Casimir bounds for Ni₇Cu₄ as an open chain of 11

Sites 1, 4, 8, 11 are Cu²⁺ (s = 1/2); sites 2, 3, 5, 6, 7, 9, 10 are Ni²⁺ (s = 1). H = Σ J Sᵢ·Sⱼ over 10 bonds (model values, cm⁻¹):
J = 40 on 1–2, 3–4, 4–5, 7–8, 8–9, 10–11
J = 4 on 2–3, 5–6, 6–7, 9–10
Bound E₀, the lowest of its 34,992 energies, by splitting H into solvable pieces.

Bounds are rounded outwards (lower ones down, upper ones up). Gaps, the slack and its shares come from the printed numbers.

If H is a sum of pieces, E₀ is at least the sum of their lowest eigenvalues. S(A) sums the spins on the sites A, so S(A)² = Σ s(s+1) + 2Σ Sᵢ·Sⱼ. Two such spins of sizes a and b, coupled to c (written a ⊗ b → c), have S(A)·S(B) = [c(c+1) − a(a+1) − b(b+1)]/2. Images are under (1 11)(2 10)(3 9)(4 8)(5 7).

Minimizing each bond, E₀ ≥ −6×40×(1/2)×(1 + 1) − 4×4×1×(1 + 1) = −272. That would need S₆·S(5,7) = −2×2 = −4, below its minimum −3.

A star is a site with some of its neighbours. A linear program shares the couplings among stars:
  4 S₂·S(1,3) ≥ −4×1×(3/2 + 1) = −10; likewise S₁₀·S(9,11)
  40 S₄·S(3,5) ≥ −40×(1/2)×(2 + 1) = −60; likewise S₈·S(7,9)
  4 S₆·S(5,7) ≥ −4×1×(2 + 1) = −12
  36 S₁·S₂ ≥ −36×(1/2)×(1 + 1) = −36; likewise S₁₀·S₁₁
Pairs in several pieces get their full J: 36 + 4 = 40 on 1–2 (and pairs equivalent by symmetry). So E₀ ≥ −2×10 − 2×60 − 12 − 2×36 = −224.

Any state's mean energy bounds E₀ from above. A collinear state with 2, 4, 6, 8, 10 down satisfies every bond and gives −6×20 − 4×4 = −136. In a coupled state Sᵢ acts as gᵢS(A) (projection theorem), with g = 1 at first. Joining A to B adds the energy K times the product S(A)·S(B), where K = Σ J gᵢgⱼ over the bonds between them:
  Align S(3,5) to 2: g = 1/2.
  Align S(7,9) to 2: g = 1/2.
  S₁ with S₂, 1/2 ⊗ 1 → 1/2: product (0.75 − 0.75 − 2)/2 = −1, K = 40, energy −40; g scales by (0.75 − 1)/0.75 = −1/3 and 4/3.
  S₁₀ with S₁₁, 1 ⊗ 1/2 → 1/2: product (0.75 − 2 − 0.75)/2 = −1, K = 40, energy −40; g scales by (2 − 1)/0.75 = 4/3 and −1/3.
  S(3,5) with S₄, 2 ⊗ 1/2 → 3/2: product (3.75 − 6 − 0.75)/2 = −1.5, K = 2×40×(1/2) = 40, energy −60; g scales by (6 − 1.5)/3.75 = 6/5 and −1/5.
  S(7,9) with S(10,11), 2 ⊗ 1/2 → 3/2: product (3.75 − 6 − 0.75)/2 = −1.5, K = 4×(1/2)×(4/3) = 8/3, energy −4; g scales by (6 − 1.5)/3.75 = 6/5 and −1/5.
  S(1,2) with S(3,4,5), 1/2 ⊗ 3/2 → 1: product (2 − 0.75 − 3.75)/2 = −1.25, K = 4×(3/5)×(4/3) = 3.2, energy −4; g scales by (0.75 − 1.25)/2 = −1/4 and 5/4.
  S(7,9,10,11) with S₈, 3/2 ⊗ 1/2 → 1: product (2 − 3.75 − 0.75)/2 = −1.25, K = 2×40×(3/5) = 48, energy −60; g scales by (3.75 − 1.25)/2 = 5/4 and −1/4.
  S(1…5) with S(7…11), 1 ⊗ 1 → 2: product (6 − 2 − 2)/2 = 1, K = 0, energy 0; g scales by 1/2 and 1/2.
  S(1…5,7…11) with S₆, 2 ⊗ 1 → 1: product (2 − 6 − 2)/2 = −3, K = 2×4×(3/8) = 3, energy −9.
So E₀ ≤ −2×40 − 2×60 − 2×4 − 9 = −217, with S = 1.

method | certified E₀ | relative gap to −218.84
10 bonds | ≥ −272.00 | 24%
+ 9 stars | ≥ −224.00 | 2.4%
+ mixtures of S(A)², S(B)², S(A)·S(B) on pairs, ≤ 6 connected sites, stars or bicliques (<0.1 s) | ≥ −224.00 | 2.4%
SDP, ⟨O†O⟩ ≥ 0 for O linear in the spins (30 moments, <0.1 s) | ≥ −325.94 | 49%
SDP, O quadratic (712 moments, 0.4 s) | ≥ −219.33 | 0.22%
collinear | ≤ −136.00 | 38%
coupled | ≤ −217.00 | 0.84%
matrix-product state (26 multiplets kept, S = 1, 0.5 s) | ≤ −218.84 | 0

Uncertified ⟨Sᵢ·Sⱼ⟩, averaged over images, in the matrix-product state (coupled state in brackets): −0.999 (−1.000) on 1–2, −1.194 (−1.000) on 2–3, −0.747 (−0.750) on 3–4, −0.740 (−0.750) on 4–5, −1.308 (−1.125) on 5–6. The last split's slack, −218.84 + 224 = 5.16, divides among its pieces by how far their means in that state (from unrounded correlations) exceed their minima:
piece | mean | minimum | share with images
4 S₂·S(1,3) | −8.77 | −10 | 48%
4 S₆·S(5,7) | −10.46 | −12 | 30%
40 S₄·S(3,5) | −59.46 | −60 | 21%
36 S₁·S₂ | −35.957 | −36 | 2%
Rounding makes the shares total 101%.